The 4dπ level of ClC²²⁺ at R = 2 bohr

An electron in ℝ³ has H = −½Δ − 17/r_A − 6/r_B in atomic units, with A and B fixed 2 apart. In ξ = (r_A+r_B)/2 and η = (r_B−r_A)/2, 4dπ has axial angular momentum m = 1, one node in ξ and one node in η. We enclose the 4dπ eigenvalue E.

Bounds are rounded outwards (lower ones down, upper ones up). Gaps and percentages come from the printed numbers, unless stated otherwise.

At R = 0 the level is the 4d state of charge 23, at −529/32. 3pπ and 4dπ never cross, so at large R they end at −289/18 (n = 3 on A) and −289/32 (n = 4 on A), 4dπ with parabolic numbers n₁ = 1, n₂ = 1. The multipole series −289/32 − 6/R + 720/(289R³) estimates −11.72, without proof.

With E = −(1/2)p², 2r_Ar_B(H−E) splits into
X = −∂(ξ²−1)∂ + 1/(ξ²−1) + p²(ξ²−1) − 46ξ on ξ > 1 and Y = −∂(1−η²)∂ + 1/(1−η²) + p²(1−η²) − 22η on |η| < 1.
Let α be X's second eigenvalue, and β Y's second. Both grow with p, and they cancel at the p of 4dπ. So any p and λ with α ≥ λ ≥ −β prove E ≥ −(1/2)p², and the reverse inequalities prove the reverse.

For a lower bound take p = 4.89 and λ = −18, and put ν = 46/2p = 2300/489 and x = 9.78(ξ−1). Expand in Laguerre functions, f = √x e^(−x/2) Σ cₖLₖ⁽¹⁾(x), whose squared norms go as the binomials C(k+1,1). X is the diagonal 19.56(k+1) − ν(ν−1) − 46, plus D†D with D = x d/dx + x/2 − 1811/489, minus 4.89/(x+19.56). D†D is a sum of squares that link neighbouring k. The last term is −1/4 plus more squares, since f²x/(x+19.56) is the minimum of (f−d)² + xd²/19.56 over a second series d with coefficients dₖ. Dropping the squares that reach k ≥ 3 can only lower X + 18. It leaves a diagonal tail ≥ 32.5 and this form, exact in the proof and rounded here:
−26.11c₀² − 13.10c₁² + 39.03c₂² + (3.203c₀ + 2c₁)² + 2(2.203c₁ + 3c₂)² + 0.25(c₀ − d₀)² + 0.5(c₁ − d₁)² + 0.75(c₂ − d₂)² + 0.02556(d₀ − d₁)² + 0.07669(d₁ − d₂)².
Gaussian elimination, here and below on the exact form, gives the pivots 0.276 (d₀), −15.8 (c₀), 0.600 (d₁), 3.27 (c₁), 0.816 (d₂), 4.10 (c₂). Each negative one counts an eigenvalue under λ, and with one negative pivot, α ≥ −18.

On series Σ (2l+1)uₗPₗ⁽¹⁾(η) of associated Legendre functions, Y − 18 has the form Σ C(l+1,2)[(2l+1)(l²+l−40)uₗ² + 22(l+2)(uₗ−uₗ₊₁)² + 23.9121(l+2)(l+3)(uₗ−uₗ₊₂)²/(2l+3)]. Dropping the squares that reach l ≥ 10 leaves a tail ≥ 70 and this symmetric 9×9 band matrix:
l | diagonal | to l+1 | to l+2 | pivot
1 | 9.389 | −66 | −57.39 | 9.39
2 | 24.96 | −264 | −205.0 | −439
3 | 283.6 | −660 | −478.2 | 948
4 | 1298 | −1320 | −913.0 | 1266
5 | 4003 | −2310 | −1545 | 1994
6 | 9875 | −3696 | −2410 | 3456
7 | 21050 | −5544 | −3545 | 8288
8 | 35458 | −7920 | – | 21825
9 | 54215 | – | – | 45905
With one negative pivot, β ≥ 18 and E ≥ −(1/2)(4.89)² ≥ −11.96.

For an upper bound keep every square, but set the coefficients with k ≥ 3 or l ≥ 10 to zero, which can only raise α and β. At p = 4.85, λ = −18.1 and ν = 460/97, X + 18.1 gives
−26.50c₀² − 14.19c₁² + 36.91c₂² + (3.242c₀ + 2c₁)² + 2(2.242c₁ + 3c₂)² + 3(1.242c₂)² + 0.25(c₀ − d₀)² + 0.5(c₁ − d₁)² + 0.75(c₂ − d₂)² + 0.02577(d₀ − d₁)² + 0.07732(d₁ − d₂)² + 0.1546d₂²,
with pivots 0.276 (d₀), −16.0 (c₀), 0.601 (d₁), 2.56 (c₁), 0.970 (d₂), −10.5 (c₂), so α < −18.1. Y − 18.1 gives Σ C(l+1,2)[(2l+1)(l²+l−40.1)uₗ² + 22(l+2)(uₗ−uₗ₊₁)² + 23.5225(l+2)(l+3)(uₗ−uₗ₊₂)²/(2l+3)]:
l | diagonal | to l+1 | to l+2 | pivot
1 | 8.154 | −66 | −56.45 | 8.15
2 | 20.12 | −264 | −201.6 | −514
3 | 270.7 | −660 | −470.5 | 891
4 | 1271 | −1320 | −898.1 | 1190
5 | 3954 | −2310 | −1520 | 1766
6 | 9794 | −3696 | −2371 | 2351
7 | 20925 | −5544 | −3487 | 688
8 | 40260 | −7920 | – | −181034
9 | 71615 | – | – | 81100
With 2 negative pivots, β < 18.1 and E < −11.76.

Keeping N Laguerre and L Legendre terms, and tuning p, gives these bounds on E. The spreads are the distances between the two bounds on α, and on β, at the true p.
N | L | α spread | β spread | lower | upper | gap/(−E) | time
0 | 0 | – | – | −35.2 | none | – | 7 ms
3 | 3 | 0.1 | 29 | −22.5 | −9.7 | 108% | 9 ms
3 | 5 | 0.1 | 8 | −13.6 | −11.3 | 19% | 9 ms
3 | 7 | 0.1 | 1 | −12.19 | −11.80 | 3.3% | 8 ms
3 | 9 | 0.1 | 0.02 | −11.873 | −11.839 | 0.29% | 8 ms
4 | 11 | 3×10⁻⁵ | 0.0002 | −11.846514 | −11.846460 | 0.00046% | 9 ms
5 | 13 | 7×10⁻⁸ | 5×10⁻⁷ | −11.84646490 | −11.84646474 | 1.4×10⁻⁶% | 9 ms
The first row, with no squares, solves 8p + 23/p − 529/p² = 62.25. With long cuts but one whole group of squares omitted, the bound is −20.4 without 22(1−η) (72% too low), −19.7 without p²(1−η²) (66% too low), −13.5 without D†D (14% too low) and −11.858 without the differences of the dₖ (0.097% too low). The estimate −11.72 was 1.1% too high.

Uncertified, the eigenfunctions of X and Y for 4dπ have ⟨ξ⟩ = 1.461, ⟨ξ²⟩ = 2.267, ⟨η⟩ = 0.552 and ⟨η²⟩ = 0.390. So ⟨1/r_A⟩ = (1.461 + 0.552)/(2.267 − 0.390) = 1.07, ⟨1/r_B⟩ = (1.461 − 0.552)/(2.267 − 0.390) = 0.484. Their unrounded values give ⟨−½Δ⟩ = 9.30 and, by the virial theorem, dE/dR = 1.3.

Going through the components of 4d, cuts that reach a gap of 0.01% before rounding give:
level | ξ, η nodes | p | N | L | E
4dσ | 1, 2 | 5.0 | 4 | 12 | [−12.493, −12.492]
4dπ | 1, 1 | 4.9 | 4 | 10 | [−11.848, −11.846]
4dδ | 1, 0 | 4.8 | 4 | 9 | [−11.472, −11.471]
This proves 4dσ < 4dπ < 4dδ.